Interstitial ordering on the simple cubic lattice, with a hard core, V₄, V₅, V₆ and V₇

The infinite simple cubic lattice consists of the integer points (x, y, z), with metric R² = x² + y² + z². Each site has an occupation n = 0 or 1, and H = Σ V nᵢnⱼ, counting each pair once, with couplings labelled by symmetry class. No two particles may form a pair of class 1, 2 or 3. The particles model guest atoms in the large cages of a perovskite framework, ignoring any lower symmetry of the host.

class | R² | example | pairs per site
1 | 1 | (0,0,0) to (1,0,0) | 3
2 | 2 | (0,0,0) to (1,1,0) | 6
3 | 3 | (0,0,0) to (1,1,1) | 4
4 | 4 | (0,0,0) to (2,0,0) | 3
5 | 5 | (0,0,0) to (2,1,0) | 12
6 | 6 | (0,0,0) to (2,1,1) | 12
7 | 8 | (0,0,0) to (2,2,0) | 6

Bound the least energy per site E₀ at each filling θ from 0 to close packing, for (V₄, V₅, V₆, V₇) = (5, 1, −2, 1), (20, 8, 11, 21) and (3, 2, 1, −1).

With spatial averages θ = ⟨n⟩ and P = ⟨nᵢnⱼ⟩, the energy per site is E = 3V₄P₄ + 12V₅P₅ + 12V₆P₆ + 6V₇P₇. An inequality that holds in every state of a small cluster can be averaged over all the cluster's symmetry images. That makes it a linear constraint on these moments in any configuration, periodic or not. Below, a, b, c, … are the values on a cluster's sites, in order, and brackets give the classes of their pairs. Coexisting domains of two structures attain the chord between their points (θ, E). Kanamori's method proves a chord to be E₀ by writing E minus the chord as a sum of nonnegative terms.

For (5, 1, −2, 1), E = 15P₄ + 12P₅ − 24P₆ + 6P₇. A search of periodic cells suggests these structures, with moments (θ, P₄, P₅, P₆, P₇):
I: the empty lattice; (0, 0, 0, 0, 0); E = 0
II: particles only where 3x + 5y − z ≡ 0 mod 12 (12-site cell); (1/12, 0, 0, 1/36, 1/72); E = −7/12
III: particles only where 4x − y − 2z ≡ 0 mod 9 (9-site cell); (1/9, 0, 1/36, 1/36, 0); E = −1/3
IV: particles only at (0,0,0), (2,1,0), (2,3,0), (0,2,1), (1,0,2), (3,0,2), (2,2,2), (0,2,3), with periods (4,0,0), (0,4,0), (0,0,4) (64-site cell); (1/8, 1/32, 1/32, 1/32, 0); E = 3/32

On the 14-site cluster a (0,0,0), b (2,0,0), c (1,1,0), d (0,2,0), e (2,2,0), f (1,0,1), g (0,1,1), k (2,1,1), l (1,2,1), m (0,0,2), o (2,0,2), p (1,1,2), r (0,2,2), s (2,2,2), add these lines, whose means follow the arrows:
  c + f + g + k + l + p → 6θ
  ab + ad + am + be + bo + de + dr + es + mo + mr + os + rs − 2(cp + fl + gk) → 6P₄
  −(ak + al + ap + bg + bl + bp + cm + co + cr + cs + df + dk + dp + ef + eg + ep + fr + fs + go + gs + km + kr + lm + lo) → −24P₆
  ae + ao + ar + bd + bm + bs + dm + ds + eo + er + ms + or → 12P₇
Over 355 allowed states the least sum is 0, so L₁ = θ + P₄ − 4P₆ + 2P₇ ≥ 0.
On the 16-site cluster a (0,0,−1), b (1,0,−1), c (0,1,−1), d (1,1,−1), e (0,−1,0), f (1,−1,0), g (−1,0,0), k (2,0,0), l (−1,1,0), m (2,1,0), o (0,2,0), p (1,2,0), r (0,0,1), s (1,0,1), t (0,1,1), u (1,1,1), add:
  a + b + c + d + r + s + t + u → 8θ
  −(as + at + br + bu + cr + cu + ds + dt) → −8P₅
  −(am + ap + bl + bo + cf + ck + de + dg + eu + ft + gu + kt + ls + mr + os + pr) − 2(au + bt + cs + dr) → −24P₆
Over 171 allowed states the least sum is 0, so L₂ = θ − P₅ − 3P₆ ≥ 0.
Chord I–II is exact, as E + 7θ = 3L₁ + 4L₂ + 12P₄ + 16P₅ ≥ 0.
On a (0,0,−1), b (−1,−1,0), c (0,−1,0), d (1,−1,0), e (−1,0,0), f (0,0,0), g (1,0,0), k (−1,1,0), l (0,1,0), m (1,1,0), o (0,−1,1), p (−1,0,1), r (0,0,1), s (1,0,1), t (0,1,1), add:
  −(a + b + c + d + e + f + g + k + l + m + o + p + r + s + t) → −15θ
  ar + bd + bk + cl + dm + eg + km + ot + ps → 9P₄
  ao + ap + as + at + bg + bl + ck + cm + ct + de + dl + em + es + gk + gp + lo → 16P₅
  bs + bt + dp + dt + ko + ks + mo + mp → 8P₆
  bm + dk → 2P₇
Over 66 allowed states the least sum is −1, so L₃ = 1 − 15θ + 9P₄ + 16P₅ + 8P₆ + 2P₇ ≥ 0.
Chord II–III is exact, as E − (9θ − 4/3) = (5/3)L₁ + (28/3)L₂ + (4/3)L₃ + (4/3)P₄ ≥ 0.
On a (1,0,0), b (0,1,0), c (2,2,0), d (1,0,1), e (0,1,1) [ab, ad, ae, bd, be, de excluded; ac, bc in class 5; cd, ce in 6], the integer N = a+b−c+d+e has ⟨N⟩ = 3θ and ⟨N²⟩ = 5θ − 4P₅ − 4P₆, so N(N−1) ≥ 0 gives L₄ = θ − 2P₅ − 2P₆ ≥ 0.
On a (0,−1,0), b (−1,0,0), c (0,0,0), d (1,0,0), e (0,1,0), f (1,1,0), g (0,−1,1), k (−1,0,1), l (0,0,1), m (1,0,1), o (0,1,1), p (1,1,1), add:
  −(a + b + c + d + e + f + g + k + l + m + o + p) → −12θ
  ae + bd + go + km → 4P₄
  af + ao + bf + bm + dk + eg + gp + kp → 8P₅
  ap + bp + fg + fk → 4P₆
Over 29 allowed states the least sum is −1, so L₅ = 1 − 12θ + 4P₄ + 8P₅ + 4P₆ ≥ 0.
Chord III–IV is exact, as E − ((123/4)θ − 15/4) = (21/2)L₂ + (15/4)L₄ + (15/4)L₅ + 6P₇ ≥ 0.
On the cube a (0,0,0), b (1,0,0), c (0,1,0), d (1,1,0), e (0,0,1), f (1,0,1), g (0,1,1), k (1,1,1), add:
  −(a + b + c + d + e + f + g + k) → −8θ
Over 9 allowed states the least sum is −1, so L₆ = 1 − 8θ ≥ 0.
Also 1/8 − θ = (1/8)L₆, so IV is close-packed.

So at chemical potential μ the ground state has θ = 1/12 for −7 < μ < 9 and θ = 1/9 for 9 < μ < 123/4. A linear program at fixed θ also bounds E₀, starting from the range that the one-site moment leaves each term alone (Fréchet's inequalities). The table gives its bound at the θ of II, III and IV as larger clusters are admitted, and the worst gap there, relative to |E| = 7/12 of II.

θ | 1/12 | 1/9 | 1/8 | gap
each term alone (Fréchet) | −2 | −8/3 | −3 | 530%
plus L on ≤ 5 sites | −1 | −4/3 | −3/2 | 273%
plus L on ≤ 8 sites | −1 | −4/3 | −3/2 | 273%
plus L on ≤ 12 sites | −1 | −11/12 | −9/16 | 113%
plus L on ≤ 14 sites | −3/4 | −2/3 | −3/8 | 80%
plus L on ≤ 15 sites | −3/4 | −2/3 | −3/8 | 80%
plus L on ≤ 16 sites | −7/12 | −1/3 | 3/32 | 0

For (20, 8, 11, 21), E = 60P₄ + 96P₅ + 132P₆ + 126P₇. The candidates are:
I: θ = 0, E = 0
V: particles only where 6x + 5y − 2z ≡ 0 mod 20 (20-site cell); (1/20, 0, 0, 0, 0); E = 0
VI: particles only where 2x + 6y − z ≡ 0 mod 17 (17-site cell); (1/17, 0, 1/204, 0, 0); E = 8/17
VII: particles only where 4x + 5y − 2z ≡ 0 mod 10 (10-site cell); (1/10, 1/30, 1/60, 0, 0); E = 18/5
VIII: particles only where 2x + 4y − z ≡ 0 mod 8 (8-site cell); (1/8, 1/24, 1/32, 1/48, 0); E = 33/4

Chord I–V is exact, as E = 60P₄ + 96P₅ + 132P₆ + 126P₇ ≥ 0.
On a (0,−1,−1), b (−1,0,−1), c (0,0,−1), d (1,0,−1), e (0,1,−1), f (−1,−1,0), g (0,−1,0), k (1,−1,0), l (−1,0,0), m (0,0,0), o (1,0,0), p (−1,1,0), r (0,1,0), s (1,1,0), t (0,−1,1), u (−1,0,1), v (0,0,1), w (1,0,1), β (0,1,1), add:
  −(a + b + c + d + e + f + g + k + l + m + o + p + r + s + t + u + v + w + β) → −19θ
  ae + at + bd + bu + cv + dw + eβ + fk + fp + gr + ks + lo + ps + tβ + uw → 15P₄
  ar + av + bo + bv + ct + cu + cw + cβ + dl + dv + eg + ev + fo + fr + gp + gs + gβ + kl + kr + ls + lw + op + ou + rt → 24P₅
  ap + as + au + aw + bk + bs + bt + bβ + df + dp + dt + dβ + ef + ek + eu + ew + fw + fβ + ku + kβ + pt + pw + st + su → 24P₆
  aβ + bw + du + et + fs + kp → 6P₇
Over 154 allowed states the least sum is −1, so L₇ = 1 − 19θ + 15P₄ + 24P₅ + 24P₆ + 6P₇ ≥ 0.
Chord V–VI is not proved: E − ((160/3)θ − 160/57) = (160/57)L₇ + (340/19)P₄ + (544/19)P₅ + (1228/19)P₆ + (2074/19)P₇ ≥ 0 falls 8/57 short, at moments (1/19, 0, 0, 0, 0) for which no structure was found.
Chord VI–VII is exact, as E − (76θ − 4) = 4L₇ + 36P₆ + 102P₇ ≥ 0.
On the tetrahedron a (0,0,0), b (2,0,0), c (0,2,0), d (0,0,2) [ab, ac, ad in 4; bc, bd, cd in 7], N = b+c+d−a has ⟨N⟩ = 2θ and ⟨N²⟩ = 4θ − 6P₄ + 6P₇, so N(N−1) ≥ 0 gives L₈ = θ − 3P₄ + 3P₇ ≥ 0.
On a (0,0,0), b (2,0,0), c (1,1,0), d (0,2,0), e (2,2,0), f (1,0,1), g (0,1,1), k (1,1,1), l (2,1,1), m (1,2,1), o (0,0,2), p (2,0,2), r (1,1,2), s (0,2,2), t (2,2,2), add:
  −(a + b + d + e + o + p + s + t) − 2(c + f + g + k + l + m + r) → −22θ
  2(cr + fm + gl) → 6P₄
  al + am + ar + bg + bm + br + co + cp + cs + ct + df + dl + dr + ef + eg + er + fs + ft + gp + gt + lo + ls + mo + mp → 24P₆
  ae + ap + as + bd + bo + bt + do + dt + ep + es + ot + ps → 12P₇
Over 356 allowed states the least sum is −2, so L₉ = 1 − 11θ + 3P₄ + 12P₆ + 6P₇ ≥ 0.
On the sites of L₇, add:
  −2(a + b + c + d + e + f + g + k + l + o + p + r + s + t + u + v + w + β) − 3m → −39θ
  ae + at + bd + bu + cv + dw + eβ + fk + fp + gr + ks + lo + ps + tβ + uw → 15P₄
  ar + av + bo + bv + ct + cu + cw + cβ + dl + dv + eg + ev + fo + fr + gp + gs + gβ + kl + kr + ls + lw + op + ou + rt → 24P₅
  ap + as + au + aw + bk + bs + bt + bβ + df + dp + dt + dβ + ef + ek + eu + ew + fw + fβ + ku + kβ + pt + pw + st + su → 24P₆
  aβ + bw + du + et + fs + kp → 6P₇
Over 154 allowed states the least sum is −3, so L₁₀ = 1 − 13θ + 5P₄ + 8P₅ + 8P₆ + 2P₇ ≥ 0.
Chord VII–VIII is exact, as E − (186θ − 15) = 3L₈ + 3L₉ + 12L₁₀ + 75P₇ ≥ 0.
So θ = 1/10 for 76 < μ < 186. This leaves out the structures next to an unproved chord. At θ = 1/8 the linear program's bound, with Fréchet's inequalities always kept, drops from 33/4 to 15/2 without L₈ and 15/2 without L₉. No other single L matters there.

For (3, 2, 1, −1), E = 9P₄ + 24P₅ + 12P₆ − 6P₇. The candidates are:
I: θ = 0, E = 0
IX: particles only at (0,0,0), with periods (2,2,0), (2,0,2), (0,2,2) (16-site cell); (1/16, 0, 0, 0, 1/16); E = −3/8
X: particles only at (0,0,0), with periods (2,0,0), (0,2,0), (0,0,2) (8-site cell); (1/8, 1/8, 0, 0, 1/8); E = 3/8

On (0,0,0), (1,0,0), (2,2,0) [ab excluded; bc in 5; ac in 7], (a+b−c)(a+b−c−1) ≥ 0 gives L₁₁ = θ − P₅ − P₇ ≥ 0.
Chord I–IX is exact, as E + 6θ = 6L₁₁ + 9P₄ + 30P₅ + 12P₆ ≥ 0.
On a (0,0,−1), b (1,0,−1), c (0,1,−1), d (1,1,−1), e (0,−1,0), f (1,−1,0), g (−1,0,0), k (0,0,0), l (1,0,0), m (2,0,0), o (−1,1,0), p (0,1,0), r (1,1,0), s (0,2,0), t (0,0,1), u (1,0,1), v (0,1,1), w (1,1,1), add:
  −(f + o) − 2(a + b + c + d + e + g + k + l + p + r + t + u + v + w) → −30θ
  2(at + bu + cv + dw + ep + gl) + fr + km + ks + or → 16P₄
  2(au + av + bg + bt + bw + ce + ct + cw + du + dv + em + er + ev + gr + gs + gu) + am + as + df + do + eo + fg + fp + fw + lo + mt + ow + st → 44P₅
  2(aw + bv + cu + de + dg + dt + ew + gw) + bo + cf + fv + ou → 20P₆
  −2ms → −2P₇
Over 133 allowed states the least sum is −2, so L₁₂ = 1 − 15θ + 8P₄ + 22P₅ + 10P₆ − P₇ ≥ 0.
Chord IX–X is exact, as E − (12θ − 9/8) = (39/8)L₁₁ + (9/8)L₁₂ + (33/8)P₅ + (3/4)P₆ ≥ 0.
So θ = 1/16 for −6 < μ < 12.

The searches whose results were kept took 4 s.